Bosons with frustrated hopping on the hexagonal close-packed lattice at fixed chemical potential: moment bootstrap

Each site of the infinite hexagonal close-packed lattice holds any number of bosons, n = b†b. A site has 6 in-plane bonds and 6 interlayer bonds.
H = Σ_in-plane (b_i†b_j + h.c.) + ½ Σ_interlayer (b_i†b_j + h.c.) + 10 Σ n_i(n_i − 1) − 28 Σ n_i.
Bound e, the lowest energy per site over all particle numbers.

Bounds and proved ranges are rounded outwards (lower ends down, upper ends up). Gaps come from the rounded bounds.

For a first lower bound, dropping (b_i + b_j)†(b_i + b_j) ≥ 0 from every bond leaves 10n(n − 1) − 37n on each site. For n = 0, 1, 2, … this convex function starts 0, −37, −54, −51, −28, so e ≥ −54.

Trial states give the upper bounds −36.46 from a mean-field product with ⟨n⟩ = 1.99 and |⟨b⟩| = 0.89; −36.72 from a product of clusters of 4 sites.

The bootstrap works with the moments of a large periodic lattice's ground state, which stays a ground state when averaged over the space group, complex conjugation and the global phase. Let 1 be a neighbour of site 0 across an in-plane bond and 2 be a neighbour across an interlayer bond, and average over the choices. Then
e = −28⟨n⟩ + 10⟨b†²b²⟩ + 6⟨b₀†b₁⟩ + 3⟨b₀†b₂⟩.
Minimizing this under constraints that the ground state obeys gives a lower bound. For any operators O, the matrix ⟨O†O′⟩ is positive (positivity), and ⟨[H, O]⟩ = 0 (stationarity). As no O can lower the energy, the matrix G(O, O′) = ½⟨O†[H, O′] + O′†[H, O]⟩ is positive too (stability). For example,
G(b, b) = 28⟨n⟩ − 20⟨b†²b²⟩ − 6⟨b₀†b₁⟩ − 3⟨b₀†b₂⟩
G(b†, b†) = −28 + 12⟨n⟩ + 20⟨b†²b²⟩ + 6⟨b₀†b₁⟩ + 3⟨b₀†b₂⟩
G(n, n) = −6⟨b₀†b₁⟩ − 3⟨b₀†b₂⟩
G(b², b²) = 36⟨b†²b²⟩ − 40⟨b†³b³⟩ − 12⟨b₀†²b₀b₁⟩ − 6⟨b₀†²b₀b₂⟩
G(b†b², b†b²) = 8⟨b†²b²⟩ − 32⟨b†³b³⟩ − 20⟨b†⁴b⁴⟩ − 12⟨b₀†²b₀b₁⟩ − 6⟨b₀†²b₀b₂⟩ − 6⟨b₀†³b₀²b₁⟩ − 3⟨b₀†³b₀²b₂⟩
G(b†², b†²) = −72 + 96⟨n⟩ + 204⟨b†²b²⟩ + 40⟨b†³b³⟩ + 24⟨b₀†b₁⟩ + 12⟨b₀†b₂⟩ + 12⟨b₀†²b₀b₁⟩ + 6⟨b₀†²b₀b₂⟩
G(b, b†b²) = 8⟨b†²b²⟩ − 20⟨b†³b³⟩ − 6⟨b₀†²b₀b₁⟩ − 3⟨b₀†²b₀b₂⟩

The first rung is positivity for the operators 1, b₀², b₀³, and b, b† and n on site 0 and its 12 neighbours. Later rungs add stationarity and stability, which grow with the moments in use, and these groups of operators with their adjoints (not counting any that the first rung has):
hops (24 operators): b_i†b_j, n_j on bonds at site 0
cubics (122 operators): b_i, n_i b_i, n_i b_j, b_i†b_j² on the hops' bonds
pairs (49 operators): b_i², b_i b_j there
quartics (73 operators): b_i†²b_i², b_i†²b_i b_j, n_i n_j there
integers: ⟨O†(n₀ − m)(n₀ − m − 1)O′⟩ is positive, for m = 0…3 and O of degree 2 or less
Each dual certificate is checked in interval arithmetic. Its residual is controlled by a priori bounds ⟨b†ᵏbᵏ⟩ ≤ 2.9, 5.3, 7.7, 8.5, … for k = 1, 2, …, which follow from G(bᵏ, bᵏ) ≥ 0.

Each row keeps the earlier constraints. Where there was a choice, the first column shows the gap that each candidate would leave, and the best was taken. Gaps to −36.72 are relative to the size of the best trial state's hopping energy, which is 2.29.
gap if added | added | moments | largest matrix | e ≥ | gap | seconds (other candidates excluded)
– | first rung | 19 | 14 | −42.54 | 254% | 0.02
– | stationarity and stability | 38 | 14 | −42.54 | 254% | 0.04
hops 119%, cubics 190%, pairs 254%, quartics 209%, integers 252% | hops | 385 | 38 | −39.44 | 119% | 0.6
cubics 105%, pairs 112%, quartics 84%, integers 119%* | quartics | 1045 | 111 | −38.64 | 84% | 5
cubics 75%, pairs 84%, integers 84% | cubics | 3135 | 111 | −38.43 | 75% | 74
pairs 75%, integers 75% | pairs | 3135 | 111 | −38.43 | 75% | 65
– | integers | 3135 | 111 | −38.43 | 75% | 77
The last rung has 138 stationarity equations. Its gap is 128% without stability, 105%* without quartics, 84% without hops, 84% without cubics, 76% without stationarity and still 75% without pairs or without integers. An asterisk means that the solver stalled short of the optimum, and the entry is the best that was certified with those constraints or some of them.

Some optimal moments of the first and last rungs follow. They are uncertified, and quantities at an optimum use their unrounded values. Extremizing a moment on the last rung, with the energy held below the best trial state's, proves a range for it. A dash marks a first-rung moment that isn't in e, or a range that wasn't calculated.
moment | first rung | last rung | proved range
⟨n⟩ | 2.06 | 1.99 | 1.69 to 2.21
⟨b†²b²⟩ | 2.19 | 2.16 | 1.44 to 2.91
⟨b₀†b₁⟩ | −0.95 | −0.59 | −0.80 to −0.02
⟨b₀†b₂⟩ | −0.344 | −0.253 | –
⟨n₀n₁⟩ | – | 3.929 | –
⟨b†³b³⟩ | – | 0.542 | –
At the last optimum, G(b, b†b²)² ≤ G(b, b) G(b†b², b†b²) reads 12.8² ≤ 16.9 × 15.4. The bounds leave open whether the density is exactly 2. In all, −38.43 ≤ e ≤ −36.72. Fitted to the last rung's moments, the operator A ≈ b₀ − 1.54n₀b₀ − 0.9 Σ_in-plane b_j + 0.14 Σ_interlayer b_j + 0.13n₀ Σ_in-plane b_j + 0.057n₀ Σ_interlayer b_j + 0.63 Σ_in-plane n_j b_j − 1.1 Σ_interlayer n_j b_j has ⟨A†A⟩ = 0.015 before rounding, against 2.0 for its first term alone, so its square is a nearly tight constraint.

With stationarity, stability, hops, quartics and cubics added, at other chemical potentials:
coefficient of Σ n | e ≥ | trial state's e | ⟨n⟩
−18 | −20.57 | −19.16 | 1.08 to 1.85
−23 | −29.03 | −27.19 | 1.42 to 2.12
−33 | −49.01 | −47.03 | 1.85 to 2.62
−38 | −60.86 | −58.54 | 2.08 to 2.88